Ground state of 10 particles with the Riesz repulsion 1/r² in a 2D Mexican-hat trap

10 identical classical particles move in 2 dimensions, each with the energy U = ρ⁴/4 − ρ²/2 at distance ρ from the centre. Each of the 45 pairs adds v = 1/r², with r the straight-line distance. Enclose the lowest energy E₀ over all configurations.

Bounds, including the cost of any other n, are rounded outwards (lower ones down, upper ones up). Gaps come from the printed bounds.

The tangent in r² at r = 2.11 gives v ≥ 0.44922 − 0.050452r² (rounded outwards). As Σ_pairs r² ≤ 10 Σρ², each particle is left with U − 0.50452ρ² ≥ −1.0091, and E₀ ≥ 10.12. A regular 10-gon at ρ = 1.55 has the distances 0.958, 1.822, 2.508, 2.948, 3.1. Unrounded, they give v = 1.09, 0.301, 0.159, 0.115, 0.104, with U = 0.2418, so E₀ ≤ 19.59.

The best of 600 numerical descents (9 mirror lines), with its particles grouped by ρ, and with distances and energies from the unrounded positions:
particles | ρ | azimuths φ (°) | nearest r | ΣU | Σv within
1 | 0 | – | 1.564 | 0 | 0
9 | 1.564 | 0 40 80 120 160 200 240 280 320 | 1.07 | 2.46222 | 12.25903
Pairs between rows add 3.67771. The total, verified and rounded up, gives E₀ ≤ 18.3990.

Let K(x, x′) = Σ_m K_m(ρ, ρ′) cos m(φ − φ′). If each K_m is a positive semidefinite form in a few functions of ρ, then Σ_ij K, with i = j included, is a sum of squares. Subtracting it and sharing the one-body terms among the pairs gives E₀ ≥ 45 min [v − 2K(x, x′) + W(x) + W(x′)] with W = [U − K(x, x)]/9. With functions adapted to the trial configuration above, a semidefinite program picks K at sampled positions, and the minimum is then bounded rigorously on small cells, and far out by the growth of U. Its dual, the relaxed optimum, is a pair distribution that no configuration need have. The table gives its (uncertified) particle count and mean ρ in zones cut midway between the rows above, omitting zones with under 0.01 and merging neighbours whose means nearly coincide. Gaps are relative to 10a|v′(a)| = 17.5, with a = 1.07 the median nearest distance.
functions for m = 0, 1, … | relaxed optimum | lower bound | gap | seconds
3 1 1 | 10 at 1.45 | 13.24 | 29% | 4.3
3 2 1 1 1 | 0.49 at 0.49, 9.51 at 1.49 | 16.93 | 8.4% | 4.7
4 3 2 2 2 1 1 1 | 1.26 at 0.42, 8.74 at 1.56 | 18.132 | 1.5% | 7.5
6 4 4 3 3 3 2 2 1 1 1 | 1 at ≈0, 9 at 1.56 | 18.3950 | 0.023% | 14

A harmonic costs nothing on a thin ring where its own sum vanishes. On the trial's largest row, the unrounded angles give Σ_ij cos m(φ − φ′) = 0, 0, 0, 0, 0, 0, 0, 0, 81, 0 for m = 1 to 10. Most of the best kernel's gap of 0.0040 is lost in passing from sampled positions to whole cells.

The number n of particles with ρ < 0.75 is 1 in the trial and 1 in the best kernel's relaxed optimum. Once n is fixed, pairs with two, one or no particles there can have separate minima. For n = 1 a new kernel gives 9 × 0.407166 + 36 × 0.4092122 ≥ 18.3961. One more kernel is made for n = 0 and one for n = 2 to 10 together (23 s in all), and each n takes the best bound from any kernel, the earlier ones included:
n | E, at least
0 | 18.6900
1 | 18.3961
2 | 18.5914
3 | 19.0296
4 to 10 | 19.6057
Every ground state thus has n = 1, and any other n costs at least 0.19 more. In all, 18.3961 ≤ E₀ ≤ 18.3990, a gap of 0.017% against the tangent's 47%.